Eight strictly correlated electrons in a super-Gaussian dot

In the continuous plane, eight electrons have a density ρ ∝ exp(−r³). Pairs at distance d repel with w = 1/d − 1/√(d² + 16). V is the least mean repulsion of any plan, a joint distribution of the 8 positions with density ρ.

Bounds on V are rounded outwards (lower ones down, upper ones up), and percentages come from the printed numbers unless stated otherwise.

A first bound uses only ∫r²ρ ≈ 8·0.6595 = 5.276. As Σ_{i<j} d² = 8Σ|r_i|² − |Σr_i|², the mean d² of the 28 pairs is at most (2/7)·5.276 ≈ 1.507, and since w is falling and convex in d², V is at least 28 times w at that d²: V ≥ 16.1.

Upper bounds. The mean number N(r) within r is 1, 2, … at r = 0.339, 0.486, 0.608, 0.722, 0.839, 0.970, 1.14. Cut ρ into 1600 thin annuli of equal weight, deal them into 200 equally likely configurations, optimize each one's angles and rotate it at random. Placing electrons at N(r) = t, 1 + t, 2 + t, … for 0 < t < 1 gives V ≤ 21.7094, the zigzag t, 2 − t, 2 + t, 4 − t, 4 + t, … gives 21.5842, and annealing the deal gives 21.5474 (7 s).

Lower bounds. Suppose w ≥ g = u(r) + u(r′) + Σ_{l≤L} K_l(r, r′) cos lθ at all radii and mutual angles θ, where each kernel K_l is positive semidefinite. Summed over all pairs and self-pairs, its term is a sum of squared multipole moments, which average at least those of ρ (zero for l > 0). So V ≥ 7∫ρu + ½∬ρρK₀ − ½Σ∫ρK_l(r, r). A semidefinite program finds g in 18 radial splines, and interval arithmetic checks it everywhere, lowering it slightly where needed. Gaps to the best plan are relative to its repulsion:
L | unknowns | V ≥ | gap | time | g at r = r′ = 0.72
0 | 171 | 14.4614 | 33% | 5 s | 0.459
1 | 342 | 19.4794 | 9.6% | 7 s | 0.733 + 0.385 cos θ
2 | 513 | 21.0173 | 2.5% | 8 s | 0.888 + 0.596 cos θ + 0.168 cos 2θ
3 | 684 | 21.4492 | 0.46% | 9 s | 0.980 + 0.731 cos θ + 0.267 cos 2θ + 0.072 cos 3θ
4 | 855 | 21.5175 | 0.14% | 10 s | 1.026 + 0.802 cos θ + 0.322 cos 2θ + 0.111 cos 3θ + 0.024 cos 4θ
6 | 1197 | 21.5182 | 0.14% | 14 s | 1.027 + 0.805 cos θ + 0.325 cos 2θ + 0.113 cos 3θ + 0.025 cos 4θ
Terms of g under 0.0005 in size are left out.

So 21.5182 ≤ V ≤ 21.5474. What follows is uncertified. In the best plan, multipole fluctuations account for 11% of the unrounded gap (l = 0), 16% (l = 1), 6% (l = 2) and 6% (l = 3). The rest is any other l, w − g on the plan's pairs, and discretization.

The bound's derivative approximates the Kantorovich potential v = δV/δρ; a trap −v would balance the repulsion. The last three columns are averages over the best plan, for an electron at r and for the count within r:
r | N(r) | ρ | v − v(1.4) | outward force | distance to nearest neighbour | count's variance
0.15 | 0.20 | 2.8 | 5.51 | 1.7 | 0.61 | 0.16
0.26 | 0.59 | 2.8 | 5.26 | 2.8 | 0.64 | 0.24
0.4 | 1.38 | 2.6 | 4.78 | 4.3 | 0.65 | 0.24
0.5 | 2.11 | 2.5 | 4.32 | 5.1 | 0.63 | 0.25
0.59 | 2.85 | 2.3 | 3.84 | 5.5 | 0.64 | 0.41
0.68 | 3.63 | 2.1 | 3.33 | 5.8 | 0.65 | 0.56
0.77 | 4.42 | 1.8 | 2.82 | 5.8 | 0.67 | 0.72
0.86 | 5.17 | 1.5 | 2.32 | 5.5 | 0.70 | 1.25
0.95 | 5.86 | 1.2 | 1.84 | 5.1 | 0.73 | 0.79
1.1 | 6.79 | 0.75 | 1.12 | 4.3 | 0.81 | 0.31
1.2 | 7.23 | 0.50 | 0.706 | 3.9 | 0.88 | 0.31
1.4 | 7.75 | 0.18 | 0 | 3.1 | 1.0 | 0.19

How closely the rounded series for g follow w at r = r′ = 0.72 (rounded and not yet lowered, they can slightly exceed it):
θ | w | L = 1 | L = 2 | L = 4 | L = 6
15° | 5.071 | 1.105 | 1.609 | 2.170 | 2.178
30° | 2.434 | 1.066 | 1.488 | 1.870 | 1.874
45° | 1.567 | 1.005 | 1.309 | 1.491 | 1.491
60° | 1.143 | 0.926 | 1.102 | 1.143 | 1.142
75° | 0.897 | 0.833 | 0.897 | 0.888 | 0.886
90° | 0.740 | 0.733 | 0.720 | 0.728 | 0.727
105° | 0.635 | 0.633 | 0.588 | 0.630 | 0.630
120° | 0.563 | 0.541 | 0.506 | 0.563 | 0.563
150° | 0.483 | 0.400 | 0.456 | 0.480 | 0.480
180° | 0.459 | 0.348 | 0.460 | 0.459 | 0.459

Each program's dual is a relaxed pair distribution. In any plan 8 + 2⟨Σ_{i<j} cos lθ⟩ is a mean square, but these distributions need to keep it nonnegative only for l ≤ L:
l | L = 1 | L = 2 | L = 4 | L = 6 | plan
1 | 0.4 | 0.1 | 0.03 | 0.03 | 0.03
2 | −42 | 1.9 | 1.6 | 1.6 | 1.9
3 | 29 | −30 | 2.4 | 2.6 | 1.1
4 | 45 | 35 | 0.3 | 0.4 | 1.2
5 | −20 | 8 | 6 | 7 | 3
6 | −14 | 29 | 24 | 24 | 24

Some of the plan's configurations, as radii and angles from the outermost, with their repulsion before rounding:
1.5 at 0°, 0.80 at 177°, 0.75 at 118°, 0.74 at 293°, 0.72 at 235°, 0.70 at 59°, 0.48 at 354°, 0.11 at 173°: repulsion 22.1
1.4 at 0°, 1.2 at 80°, 0.84 at 252°, 0.81 at 185°, 0.62 at 316°, 0.56 at 123°, 0.45 at 36°, 0.18 at 227°: repulsion 21.2
1.4 at 0°, 1.1 at 76°, 0.93 at 246°, 0.81 at 178°, 0.66 at 310°, 0.50 at 119°, 0.43 at 26°, 0.24 at 233°: repulsion 21.3
1.2 at 0°, 1.0 at 74°, 1.0 at 246°, 0.86 at 176°, 0.65 at 307°, 0.49 at 121°, 0.39 at 25°, 0.28 at 228°: repulsion 21.4
1.1 at 0°, 1.0 at 73°, 1.0 at 252°, 0.99 at 180°, 0.57 at 307°, 0.55 at 126°, 0.34 at 35°, 0.32 at 218°: repulsion 21.6